Is there a bond in the 5gδg state of an electron and the charges 1.2 and 1.2?

An electron in ℝ³ has H = −½Δ − 1.2/r_A − 1.2/r_B in atomic units, with A and B fixed R apart. In ξ = (r_A+r_B)/R and η = (r_B−r_A)/R, the level that becomes 5g in the united atom, 5gδg, has axial angular momentum m = 2, no node in ξ and 2 nodes in η. With its energy E(R), does W = E + 1.44/R have a well, or dip under its limit at infinite R?

Bounds are rounded outwards (lower ones down, upper ones up), with the well's depth rounded down and distances after "good to" up. The percentage comes from the printed numbers.

At large R, 5gδg becomes the symmetric pair of n = 4 parabolic states with n₁ = 0, n₂ = 1, at −9/200. There W ≈ −0.04500 + 6/(25R) − 6/R² + 60/R³ (uncertified), which repels at long range through the charges 1.2 and 0.2 of the fragments.

With E = −2p²/R², 2r_Ar_B(H−E) is the sum of X = −∂(ξ²−1)∂ + 4/(ξ²−1) + p²(ξ²−1) − 2.4Rξ on ξ > 1 and Y = −∂(1−η²)∂ + 4/(1−η²) + p²(1−η²) on |η| < 1. X's lowest eigenvalue α and Y's third β grow with p and cancel at the level, so 5gδg lies above a trial energy exactly when α + β > 0 there. On Laguerre and Legendre series, X and Y are diagonal plus a sum of squares. Dropping the squares beyond a cut gives exact floors under α and β, and zeroing the coefficients beyond it gives ceilings.
An uncertified scan of the curve suggests three distances, and their energies the trial value W = −0.045, where p² = 0.72R + 0.0225R²:
R = 20, p² ≈ 23.400: α ≥ −32.2 and β ≥ 34.4, so α + β ≥ 2.2.
R = 30, p² ≈ 41.850: α ≤ −48.3 and β ≤ 47.7, so α + β ≤ −0.6.
R = 40, p² ≈ 64.800: α ≥ −64.2 and β ≥ 64.7, so α + β ≥ 0.5.
So W is under −0.045 at 30 but above it at 20 and 40, and has a minimum between. Shorter cuts at N Laguerre and L Legendre terms of the right parity show how many that takes:
N | L | W(20) ≥ | W(30) ≤ | W(40) ≥ | well? | time
2 | 3 | −0.0419 | −0.0455 | −0.0536 | undecided | 7 ms
2 | 4 | −0.0396 | −0.0459 | −0.0476 | undecided | 7 ms
3 | 5 | −0.0386 | −0.0460 | −0.0445 | yes | 7 ms

Closer triples narrow it. W(30) is at least 0.00014 under W(28) and 0.00012 under W(32). W(30) is at least 2.6×10⁻⁷ under W(29.8) and 2.4×10⁻⁶ under W(30.2). W(29.92) is at least 1.1×10⁻⁸ under W(29.9) and 1.5×10⁻⁸ under W(29.94). So a minimum lies within 0.02 of 29.92, where W ≤ −0.04604.

Here are more enclosures along 5gδg. The kinetic energy T, and W's slope, which the virial theorem gives as −(W+T)/R from unrounded values, are uncertified.
R | E | W + 9/200 | T | slope
18 | [−0.1134, −0.1133] | [0.0116, 0.0117] | 0.0900 | −0.0031
24 | [−0.10412, −0.10411] | [0.00088, 0.00089] | 0.0635 | −0.00081
30 | [−0.09405, −0.09404] | [−0.00105, −0.00104] | 0.0459 | 5.5×10⁻⁶
37 | [−0.08396, −0.08395] | [−0.00005, −0.00003] | 0.0373 | 0.00021
48 | [−0.07315, −0.07314] | [0.00185, 0.00186] | 0.0382 | 0.00010
60.7 | [−0.06637, −0.06636] | [0.00235, 0.00237] | 0.0426 | 7×10⁻⁸
75 | [−0.06200, −0.06199] | [0.00220, 0.00221] | 0.0439 | −1.5×10⁻⁵

To cover the gaps between these points, note that the product RE falls as R grows, with slope −T. So a floor under E at R keeps W ≥ −0.047 inwards as far as (RE + 1.44)/(−0.047):
E(60.7) ≥ −0.0664 gives RW ≥ −2.59048, good to 55.2.
E(55.2) ≥ −0.0688 gives RW ≥ −2.35776, good to 50.2.
E(50.2) ≥ −0.0717 gives RW ≥ −2.15934, good to 46.
E(46) ≥ −0.0747 gives RW ≥ −1.9962, good to 42.5.
E(42.5) ≥ −0.0779 gives RW ≥ −1.87075, good to 39.9.
E(39.9) ≥ −0.0806 gives RW ≥ −1.77594, good to 37.8.
E(37.8) ≥ −0.083 gives RW ≥ −1.6974, good to 36.2.
E(36.2) ≥ −0.085 gives RW ≥ −1.637, good to 34.9.
E(34.9) ≥ −0.0868 gives RW ≥ −1.58932, good to 33.9.
E(33.9) ≥ −0.0882 gives RW ≥ −1.54998, good to 32.98.
In all, 28 steps reach 0, the shortest 0.60 long at R = 29.5. W ≥ −0.0462 takes 70 steps (0.3 s). W ≥ −0.04607 takes 163 steps (0.8 s).

So the least W for R ≤ 60.7 is in [−0.04607, −0.04604], a gap of 2.9% of the depth 0.00104 that comes next. 5gδg is bound by at least 0.00104 hartree (0.028 eV) against −9/200, behind a barrier that rises at least 0.0023 above that limit, as W(60.7) ≥ −0.04265. Multiplying both charges by t, at R/t, multiplies E by t² and the repulsion by t³, so it stays bound for t < 1 + 0.00104×29.92/1.44, which is at least 1.021.